Energy bounds for the spin-½ Ising–XX chain with bonds from the substitution A → AB, B → BBAA

An infinite chain has spins Sₙ of length ½ (ħ = 1). A bond of type A adds SᶻₙSᶻₙ₊₁ to H, and one of type B adds 0.5 (SˣₙSˣₙ₊₁ + SʸₙSʸₙ₊₁). The letters are those of the infinite word that A → AB, B → BBAA generates. Bound the ground-state energy per site, e.

Bounds are rounded outwards (lower ones down, upper ones up). Gaps come from the printed bounds.

The word begins ABBBAABBAABBAAABABBBAABB. The letter counts transform by [[1, 2], [1, 2]], with leading eigenvalue 3, so A and B have frequencies 1/2 and 1/2. Counting longer words in the substituted ones gives theirs likewise. Share each term equally among the windows of three spins that hold it. H is the sum of the windows' operators, so e is at least the mean of their lowest levels.

bonds | frequency | operator | lowest level
AA | 1/4 | 0.5 Sᶻ₁Sᶻ₂ + 0.5 Sᶻ₂Sᶻ₃ | −0.25
AB | 1/4 | 0.5 Sᶻ₁Sᶻ₂ + 0.25 (Sˣ₂Sˣ₃ + Sʸ₂Sʸ₃) | −√2/8 ≈ −0.1768
BA | 1/4 | 0.25 (Sˣ₁Sˣ₂ + Sʸ₁Sʸ₂) + 0.5 Sᶻ₂Sᶻ₃ | −√2/8 ≈ −0.1768
BB | 1/4 | 0.25 (Sˣ₁Sˣ₂ + Sʸ₁Sʸ₂) + 0.25 (Sˣ₂Sˣ₃ + Sʸ₂Sʸ₃) | −√2/8 ≈ −0.1768

So e ≥ −0.1951.

On four spins equal shares give −0.1948. Shares may depend on the word, if they still add up along the chain. These optimized and rounded ones do better:

bonds | frequency | operator | lowest level
AAA | 1/12 | Sᶻ₂Sᶻ₃ | −0.25
AAB | 1/6 | 0.7 Sᶻ₂Sᶻ₃ + 0.2 (Sˣ₃Sˣ₄ + Sʸ₃Sʸ₄) | −√65/40 ≈ −0.2016
ABA | 1/12 | 0.3 Sᶻ₁Sᶻ₂ + 0.1 (Sˣ₂Sˣ₃ + Sʸ₂Sʸ₃) + 0.3 Sᶻ₃Sᶻ₄ | −√10/20 ≈ −0.1581
ABB | 1/6 | 0.3 Sᶻ₁Sᶻ₂ + 0.2 (Sˣ₂Sˣ₃ + Sʸ₂Sʸ₃) + 0.1 (Sˣ₃Sˣ₄ + Sʸ₃Sʸ₄) | −0.1517
BAA | 1/6 | 0.2 (Sˣ₁Sˣ₂ + Sʸ₁Sʸ₂) + 0.7 Sᶻ₂Sᶻ₃ | −√65/40 ≈ −0.2016
BAB | 1/12 | 0.2 (Sˣ₁Sˣ₂ + Sʸ₁Sʸ₂) + 0.4 Sᶻ₂Sᶻ₃ + 0.2 (Sˣ₃Sˣ₄ + Sʸ₃Sʸ₄) | −√5/10 ≈ −0.2236
BBA | 1/6 | 0.1 (Sˣ₁Sˣ₂ + Sʸ₁Sʸ₂) + 0.2 (Sˣ₂Sˣ₃ + Sʸ₂Sʸ₃) + 0.3 Sᶻ₃Sᶻ₄ | −0.1517
BBB | 1/12 | 0.1 (Sˣ₁Sˣ₂ + Sʸ₁Sʸ₂) + 0.3 (Sˣ₂Sˣ₃ + Sʸ₂Sʸ₃) + 0.1 (Sˣ₃Sˣ₄ + Sʸ₃Sʸ₄) | −√13/20 ≈ −0.1803

So e ≥ −0.1855.

From above, cut the chain into blocks in symmetrized ground states, so that cut bonds average to zero. For example, open blocks have ground energies −0.250 for A, −0.250 for B, −0.750 for AAA, −0.604 for AAB, −0.559 for ABA, −0.543 for ABB, −0.559 for BAB and −0.559 for BBB. Optimized cuts give e ≤ −0.12499 for blocks of up to 2 spins, −0.157 for 4, −0.161 for 6, −0.1659 for 8, −0.1676 for 10, −0.1691 for 12 and −0.1699 for 14. With up to six, the main blocks are AAABA (17% of the spins), ABABB (17%) and BBAA (15%). After 6 substitutions A and B become blocks of 486 and 972 spins that tile the chain with the frequencies of A and B. On them, matrix-product states of bond dimension 16 have energies of at most −84.77 and −169.88, so the mean energy over the mean length gives e ≤ −0.17465.

In the optimized lower bounds below, each window may pass to the next any operator on their common spins, which can beat the shares printed above. A gap is the distance to −0.17465, as a fraction of |e| ≈ 0.17465.

spins | words | equal shares | gap | optimized | gap | time
3 | 4 | −0.1951 | 12% | −0.1951 | 12% | 0.2 s
4 | 8 | −0.1948 | 12% | −0.1831 | 4.8% | 0.6 s
5 | 12 | −0.188 | 7.6% | −0.1758 | 0.66% | 2 s
6 | 16 | −0.186 | 6.5% | −0.17537 | 0.41% | 5 s

Hence −0.17537 ≤ e ≤ −0.17465. The lower bound comes from the optimized windows of six spins in this table, by a separate certificate that is not printed.